Closed-form bounds for 2-phenylbutadiene in the Hubbard model

The molecule is C₁₀H₁₀, with the SMILES C=CC(=C)c1ccccc1. Its 10 carbons, numbered in that order, have one π orbital each, and the 10 bonds are 1–2–3–4, 5–6–7–8–9–10, 3–5 and 5–10. The Hamiltonian is H = −t Σ hᵢⱼ + U Σ nᵢ↑nᵢ↓, where hᵢⱼ = Σσ (c†ᵢσ cⱼσ + h.c.) hops along a bond. Here t = 1 and U = 12, so energies are in units of t.

We bracket E₀, the lowest energy of this finite lattice model with 10 π electrons, from the bond graph and its spectrum. Working figures are rounded, while bounds come from interval arithmetic.

Bounds are rounded outwards (lower ones down, upper ones up), and working figures to the nearest. Gaps and percentages come from the printed bounds.

The graph is bipartite, with the five atoms 1, 3, 6, 8 and 10 on one sublattice and five on the other, so by Lieb's theorem the ground state has spin 0. Its adjacency matrix A has no zero eigenvalues, and the eigenvalues are ±x, where y = x² solves y⁵ − 10y⁴ + 33y³ − 44y² + 24y − 4 = 0. So x = 2.2143, 1.6751, 1 (twice) and 0.5392. Dropping the repulsion gives E₀ ≥ −2Σx ≥ −12.858.

Langer and Mattis's bound splits H − 30 by spin, into two copies of Tσ + 3Σsᵢ(nᵢσ − ½), where Tσ is one spin's hopping and sᵢ = 2nᵢ,−σ − 1 = ±1 is conserved. With s the diagonal matrix of those signs, each is at least −½tr√(A² + 9 − 3(As + sA)). Changing sign on one sublattice reverses only the last term, so by concavity it can be dropped:
E₀ ≥ 30 − tr√(A² + 9) ≈ 30 − 2(3.7287 + 3.4360 + 2×3.1623 + 3.0481) = −3.0748, and the certified bound is E₀ ≥ −3.075.

Counting closed walks avoids the eigenvalues. From tr A² = 20, Jensen's inequality gives E₀ ≥ 30 − 10√(2 + 9) ≥ −3.167. The graph has 10 bonds, 12 two-bond paths, 14 three-bond paths, two three-armed stars and one 6-cycle, so tr A⁴ = 2×10 + 4×12 = 68 and tr A⁶ = 2×10 + 12×12 + 6×14 + 12×2 + 12×1 = 284. The Gauss rule with these moments of y = x² has nodes at the roots of 35y² − 185y + 132, 0.850 and 4.435, with weights 6.793 and 3.207. It can only overestimate √(y + 9), whose fourth derivative is negative, so E₀ ≥ −3.075, which recovers 100% of the 0.092 that Jensen lost at these digits.

For upper bounds, let the two spins fill the negative levels of −A with opposite staggered potentials ±Δ. At Δ = 5.8, with ω = √(x² + Δ²), each eigenvalue ±x contributes −x²/ω to the hopping energy and Δ/ω to the total staggered moment.

x | eigenvalues | ω | x²/ω | Δ/ω
2.2143 | 2 | 6.2083 | 0.7898 | 0.9342
1.6751 | 2 | 6.0370 | 0.4648 | 0.9607
1.0000 | 4 | 5.8856 | 0.1699 | 0.9855
0.5392 | 2 | 5.8250 | 0.0499 | 0.9957

The hopping energy is −3.2886, and the moment per atom is m = 0.97232. Each atom's double occupancy is (1 − mᵢ²)/4, and uneven moments only lower the total, so this spin-density wave's repulsion is at most 30(1 − m²) ≈ 1.6378, and E₀ ≤ −1.650.

A product of singlets puts the six-electron ground state on the hexagon {5, 6, 7, 8, 9, 10} (at most −1.3998) and the two-electron one on 1–2 and 3–4 (6 − √40 = −0.3246 each). The other two bonds average to zero, so E₀ ≤ −2.048.

With the product of singlets, −3.075 ≤ E₀ ≤ −2.048, a gap of 50% of that state's binding energy from separate atoms. Redoing the closed-form constructions at other U, with Δ retuned (to 0, the free determinant, for U ≤ 2), gives:

U | E₀ ≥ | ≤ spin-density wave | ≤ product of singlets | gap to the best of these
0.5 | −11.684 | −11.607 | −10.806 | 0.66%
1 | −10.656 | −10.357 | −9.724 | 2.9%
2 | −8.980 | −7.857 | −7.881 | 14%
4 | −6.691 | −4.623 | −5.325 | 26%
8 | −4.273 | −2.447 | −2.992 | 43%
16 | −2.382 | −1.243 | −1.552 | 53%